Making a bootstrap see the offset charge of a loop of three Josephson junctions

Superconducting islands 1 and 2 and the ground, 0, are joined by the junctions 1–0, 1–2 and 2–0. A junction of the default area, 1, has capacitance C and Josephson energy 0.5, in units of e²/2C. A further capacitance C joins 1–2. H = 4(n − g)ᵀc⁻¹(n − g) + V, where c is the capacitance matrix in units of C, nⱼ = −i ∂/∂φⱼ counts Cooper pairs, with no cut-off, the offset charges are g = (0.3, 0.25), and
  V = −0.5 cos φ₁ − 0.5 cos φ₂ − 0.5 cos(φ₁ − φ₂).
Bound the ground energy E₀.

Bounds, including those on the charging energy, ε and the shift, are rounded outwards (lower ones down, upper ones up). Gaps and percentages come from the printed numbers.

Here c = [3, −2; −2, 3], so the charging energy at g = 0 is 2.4n₁² + 3.2n₁n₂ + 2.4n₂². With the offsets it is 2.4n₁² + 3.2n₁n₂ + 2.4n₂² − 2.24n₁ − 2.16n₂ + 0.606. With uⱼ = exp(iφⱼ), n − g has the same commutators as n, so squares alone can't prove more than the ground energy at g = 0. But charges are integers, which makes each of these products P nonnegative:
  n₁(n₁ − 1), n₂(n₂ − 1), (n₁ + n₂)(n₁ + n₂ − 1), (n₁ − n₂)(n₁ − n₂ − 1)

Subtracting
  0.2n₁(n₁ − 1) + 0.1n₂(n₂ − 1) + 1.2(n₁ + n₂)(n₁ + n₂ − 1)
leaves the charging energy n₁² + 0.8n₁n₂ + 1.1n₂² − 0.84n₁ − 0.86n₂ + 0.606, which is at least 0.3565 for all real n. Its offset can only raise the energy, so E₀ ≥ 0.3565 + min ε, where ε is the local energy of any exp F under n₁² + 0.8n₁n₂ + 1.1n₂² + V. Take
  F = 0.36 cos φ₁ + 0.33 cos φ₂ + 0.27 cos(φ₁ − φ₂)
  ∂₁F = −0.36 sin φ₁ − 0.27 sin(φ₁ − φ₂)
  ∂₂F = −0.33 sin φ₂ + 0.27 sin(φ₁ − φ₂)
  ε = −0.17208 − 0.20237 cos φ₁ − 0.19532 cos φ₂ + 0.0648 cos 2φ₁ + 0.04752 cos(φ₁ + φ₂) − 0.19652 cos(φ₁ − φ₂) + 0.059895 cos 2φ₂ + 0.05832 cos(2φ₁ − φ₂) + 0.06237 cos(φ₁ − 2φ₂) + 0.047385 cos(2φ₁ − 2φ₂)
A sum of squares proves ε ≥ −0.55, so E₀ ≥ −0.1935. On the charge states (−1, 1), (0, 0), (0, 1), (1, −1), (1, 0),
  H = [2.286, −0.25, −0.25, 0, 0; −0.25, 0.606, −0.25, −0.25, −0.25; −0.25, −0.25, 0.846, 0, −0.25; 0, −0.25, 0, 2.126, −0.25; 0, −0.25, −0.25, −0.25, 0.766],
and the vector (0.2, 1, 0.69, 0.22, 0.76) gives E₀ ≤ 0.139.

Level L imposes ⟨O†O⟩ ≥ 0 on products of up to L of V's exponentials, or up to L − 1 and one charge, and ⟨O†PO⟩ ≥ 0 on products of up to L − 1. The duals are checked exactly. The gap is the distance to the best upper bound, relative to the shift E₀(g) − E₀(0) ≈ 0.299.

L | free moments | lower bound without P | with P | gap | seconds
1 | 20 | −0.38 | −0.20 | 0.95 | 0.03
2 | 98 | −0.2219 | 0.0689 | 0.046 | 0.4
3 | 248 | −0.21599 | 0.08209 | 0.0019 | 9

A trial state with all |nⱼ| ≤ 15 gives E₀ ≤ 0.08267. At g = 0, the last bound without P and a similar trial state put E₀(0) in [−0.21599, −0.21585], so the shift lies in [0.29794, 0.29866]. At level 2 the heaviest term with P is about 1.3 O†PO, with P = (n₁ + n₂)(n₁ + n₂ − 1) and O ≈ 1 − 0.1u₁ − 0.1u₂ − 0.1u₂⁻¹ + 0.1u₁u₂⁻¹, rounded to tenths and without any smaller terms.

kept at level 2 (selected cases) | lower bound | part of the full gain
no P | −0.2219 | 0%
only ⟨P⟩ ≥ 0 | −0.0598 | 55.7%
only single islands' P | −0.0966 | 43.1%
only P = n₁(n₁ − 1) | −0.1452 | 26.4%
only P = n₂(n₂ − 1) | −0.1674 | 18.7%
only P = (n₁ + n₂)(n₁ + n₂ − 1) | 0.0078 | 79.0%
everything | 0.0689 | 100%

The last optimum without P has ⟨n⟩ = g, and its least ⟨P⟩ is ⟨(n₁ + n₂)(n₁ + n₂ − 1)⟩ = −0.19, which no integer charge allows.

As the first offset varies, with the products P shifted to follow it:

g₁ | E₀, from level 2 and a trial state
0 | [−0.117, −0.104]
0.2 | [0.024, 0.040]
0.4 | [0.049, 0.062]
0.6 | [−0.091, −0.078]
0.8 | [−0.1664, −0.1567]